The spinless Salpeter equation for two massless quarks in the smeared Cornell potential

In the continuum in three dimensions (ħ = c = 1, r in GeV⁻¹), H = 2|p| + V(r), with V = −0.6 erf(0.5r)/r + 0.18r. Bound the lowest level E for ℓ = 0, 1 and 2. Gaps are relative to the kinetic energy.

Bounds are rounded outwards (lower ones down, upper ones up). Gaps and other percentages come from the printed numbers.

Two local substitutes for the root give lower bounds. One is Herbst's inequality, which in the sector ℓ is |p| ≥ C/r with C = 2Γ(ℓ/2 + 1)²/Γ(ℓ/2 + ½)². The other uses that the square root is operator monotone: for any φ(r), p² ≥ M = φ′ + (2ℓ + 2)φ/r − φ², so H ≥ V + 2√M if M ≥ 0. From above, the root lies below each tangent (p² + μ²)/(2μ), which gives a Schrödinger operator, and Ritz's method can take it exactly in momentum space. All bounds are proved in interval arithmetic. Brackets show the gap to the best bound on the other side.

For ℓ = 0, where the kinetic energy is about 0.735 (uncertified):
- With C = 2/π, V + 2C/r ≥ 0.7338, with its minimum at r ≈ 2.3, so E ≥ 0.733 (57%).
- φ = 0.99r/(4 + r²) gives M = 2.97/(4 + r²) − 2.9601r²/(4 + r²)² and E ≥ 0.878 (37%), tightest at r ≈ 3.1.
- φ = 0.99r/(4 + r²) − 0.1r e^(−r) gives M = 2.97/(4 + r²) − 0.3e^(−r) + 0.1r e^(−r) − 2.9601r²/(4 + r²)² + 0.198r²e^(−r)/(4 + r²) − 0.01r²e^(−2r) and E ≥ 0.903 (34%), tightest at r ≈ 3.0.
- The best φ solves a Klein–Gordon problem: a validated node count shows p² ≥ max(1.005 − V, 0)²/4, so E ≥ 1.005 (20%).
- The tangent μ = 0.38 adds 0.38 to the level of p²/0.38 + V, at most 0.8512, so E ≤ 1.232 (31%).
- The radial function e^(−0.44r) has ⟨V⟩ ≈ 0.4185 and ⟨p²⟩ = 0.1936, so Jensen's inequality would put its kinetic term below 0.8800. Its momentum density, ∝ p²/(p² + 0.1936)⁴, gives about 0.7470, so E ≤ 1.166 (22%).
- Polynomials of 4, 6 and 8 terms times e^(−0.6r) give E ≤ 1.15353, 1.15340 and 1.15338 (1.3 s).
So 1.005 ≤ E ≤ 1.15338, a gap of 20%. The last Ritz step gained under 0.1% of that.

For ℓ = 1, where the kinetic energy is about 0.960 (uncertified):
- With C = π/2, V + 2C/r ≥ 1.3539, with its minimum at r ≈ 3.8, so E ≥ 1.353 (31%).
- φ = 2.9/(5 + r) gives M = 11.6/(r(5 + r)) − 11.31/(5 + r)² and E ≥ 1.423 (24%), tightest at r ≈ 3.8.
- φ = 0.9/(5 + r) + 0.148r e^(−0.2r) gives M = 0.74e^(−0.2r) − 0.0296r e^(−0.2r) + 3.6/(r(5 + r)) − 0.021904r²e^(−0.4r) − 0.2664r e^(−0.2r)/(5 + r) − 1.71/(5 + r)² and E ≥ 1.538 (12%), tightest at r ≈ 4.0.
- The best φ gives E ≥ 1.607 (4.7%).
- The tangent μ = 0.49 adds 0.49 to the level of p²/0.49 + V, at most 1.2241, so E ≤ 1.715 (11%).
- The radial function r e^(−0.53r) has ⟨V⟩ ≈ 0.7020 and ⟨p²⟩ = 0.2809, so Jensen's inequality would put its kinetic term below 1.0600. Its momentum density, ∝ p⁴/(p² + 0.2809)⁶, gives about 0.9597, so E ≤ 1.662 (5.7%).
- Polynomials of 4, 6 and 8 terms times r e^(−0.8r) give E ≤ 1.65217, 1.65199 and 1.65199 (1.3 s).
So 1.607 ≤ E ≤ 1.65199, a gap of 4.7%. The last Ritz step gained under 0.1% of that.

For ℓ = 2, where the kinetic energy is about 1.13 (uncertified):
- With C = 8/π, V + 2C/r ≥ 1.798, with its minimum at r ≈ 5.0, so E ≥ 1.79 (22%).
- φ = 4.9r/(25 + r²) gives M = 34.3/(25 + r²) − 33.81r²/(25 + r²)² and E ≥ 1.948 (8.2%), tightest at r ≈ 5.8.
- φ = 4.4r/(25 + r²) + 0.014r e^(−0.1r) gives M = 0.098e^(−0.1r) − 0.0014r e^(−0.1r) − 0.000196r²e^(−0.2r) + 30.8/(25 + r²) − 0.1232r²e^(−0.1r)/(25 + r²) − 28.16r²/(25 + r²)² and E ≥ 1.956 (7.5%), tightest at r ≈ 5.6.
- The best φ gives E ≥ 2.019 (1.9%).
- The tangent μ = 0.58 adds 0.58 to the level of p²/0.58 + V, at most 1.5135, so E ≤ 2.094 (6.6%).
- The radial function r² e^(−0.61r) has ⟨V⟩ ≈ 0.9136 and ⟨p²⟩ = 0.3721, so Jensen's inequality would put its kinetic term below 1.2200. Its momentum density, ∝ p⁶/(p² + 0.3721)⁸, gives about 1.1362, so E ≤ 2.050 (2.7%).
- Polynomials of 4, 6 and 8 terms times r² e^(−0.6r) give E ≤ 2.04112, 2.04101 and 2.04098 (1.4 s).
So 2.019 ≤ E ≤ 2.04098, a gap of 1.9%. The last Ritz step gained 0.14% of that.

The step from ℓ = 0 to ℓ = 1 is therefore between 0.45 and 0.65 GeV.